Densest packings on the stuffed kagome lattice that avoid given separations

The infinite stuffed kagome lattice consists of the integer points (x, y), of type A where x and y are both even and B elsewhere, with metric R² = x² + xy + y². Each site has an occupation n = 0 or 1. Pairs fall into symmetry classes, and no two particles may form a pair of an excluded class.

class | R² | example | pairs per site
1 | 1 | (0,0) to (1,0), A–B | 3/2
1′ | 1 | (1,0) to (0,1), B–B | 3/2
2 | 3 | (0,0) to (1,1), A–B | 3/2
2′ | 3 | (−1,0) to (0,1), B–B | 3/2
3 | 4 | (0,1) to (2,1), B–B, ends share no class-1 neighbours | 3/2
3′ | 4 | (0,0) to (2,0), A–A | 3/4
3″ | 4 | (−1,0) to (1,0), B–B, ends share 1 class-1 neighbour | 3/4
4 | 7 | (0,0) to (2,1), A–B | 3

Bound the greatest density θ of this hard-core gas, over all configurations, when the excluded classes are {1, 1′, 2, 2′, 3}, {1, 1′, 2, 2′, 3, 3′}, {1, 1′, 2, 2′, 3, 3′, 3″} or {1, 1′, 2, 2′, 3, 3′, 3″, 4}.

An inequality that holds in every state of a small cluster can be averaged over all the cluster's symmetry images. That makes it a linear constraint on θ = ⟨n⟩ in any configuration, periodic or not. Below, a, b, c, … are the values on a cluster's sites, in order, and brackets give the classes of their pairs. In terms of the densities on each type of site, θ = (θ_A + 3θ_B)/4.

Excluding {1, 1′, 2, 2′, 3}.
On the pair a (1,0), b (0,1) [types BB; excluded], ⟨(1−a)(1−b)⟩ = 1 − 2θ_B ≥ 0. Hence θ ≤ 5/8.
On (0,0), (1,0) [types AB; excluded], ⟨(1−a)(1−b)⟩ = 1 − θ_A − θ_B ≥ 0. With the constraints so far, θ ≤ 1/2.
On the rhombus a (0,0), b (1,0), c (0,1), d (1,1) [types ABBB; all pairs excluded], only one particle fits, so 1 − θ_A − 3θ_B ≥ 0. With the constraints so far, θ ≤ 1/4.
With particles on type A and vacancies on type B, θ = 1/4 is attained.

Excluding {1, 1′, 2, 2′, 3, 3′}.
On the centred hexagon a (1,0), b (2,0), c (0,1), d (1,1), e (2,1), f (0,2), g (1,2) [types BABBBAB; all pairs excluded], only one particle fits, so 1 − 2θ_A − 5θ_B ≥ 0. With the constraints so far, θ ≤ 3/20.
On a cluster of 13 sites, optimized weights (not listed), checked on all 50 allowed states, give 5 − 6θ_A − 27θ_B ≥ 0. With the constraints so far, θ ≤ 7/48.
With particles only at (3,−1), (0,0), (6,1), (1,2), (3,2), (−2,3), (1,5), with periods (4,4), (−4,8) (48-site 2√3×2√3 cell), θ = 7/48 is attained.

Excluding {1, 1′, 2, 2′, 3, 3′, 3″}.
On the centred hexagon a (0,−1), b (1,−1), c (−1,0), d (0,0), e (1,0), f (−1,1), g (0,1) [types BBBABBB; all pairs excluded], only one particle fits, so 1 − θ_A − 6θ_B ≥ 0. With the constraints so far, θ ≤ 1/7.
With particles only where 2x − y ≡ 0 mod 7 (28-site √7×√7 cell), θ = 1/7 is attained.

Excluding {1, 1′, 2, 2′, 3, 3′, 3″, 4}.
On a (1,−1), b (2,−1), c (0,0), d (1,0), e (2,0), f (3,0), g (0,1), k (1,1), l (2,1), m (0,2), o (1,2) [types BBABABBBBAB], add these lines, whose means follow the arrows:
  −(c + e + m) → −3θ_A
  −(b + d + g + k + l + o) → −6θ_B
  bo − af → 0, in a further class 4′, with R² = 7
Over 18 allowed states the least sum is −1, so 1 − 3θ_A − 6θ_B ≥ 0. With the constraints so far, θ ≤ 1/8.
With particles only where 3x + y ≡ 1 mod 8 (16-site cell), θ = 1/8 is attained.

excluded classes | sites in the largest cluster that the bound uses | upper bound | packing's density | gap relative to that density
{1, 1′, 2, 2′, 3} | 4 | 1/4 | 1/4 | 0
{1, 1′, 2, 2′, 3, 3′} | 13 | 7/48 | 7/48 | 0
{1, 1′, 2, 2′, 3, 3′, 3″} | 7 | 1/7 | 1/7 | 0
{1, 1′, 2, 2′, 3, 3′, 3″, 4} | 11 | 1/8 | 1/8 | 0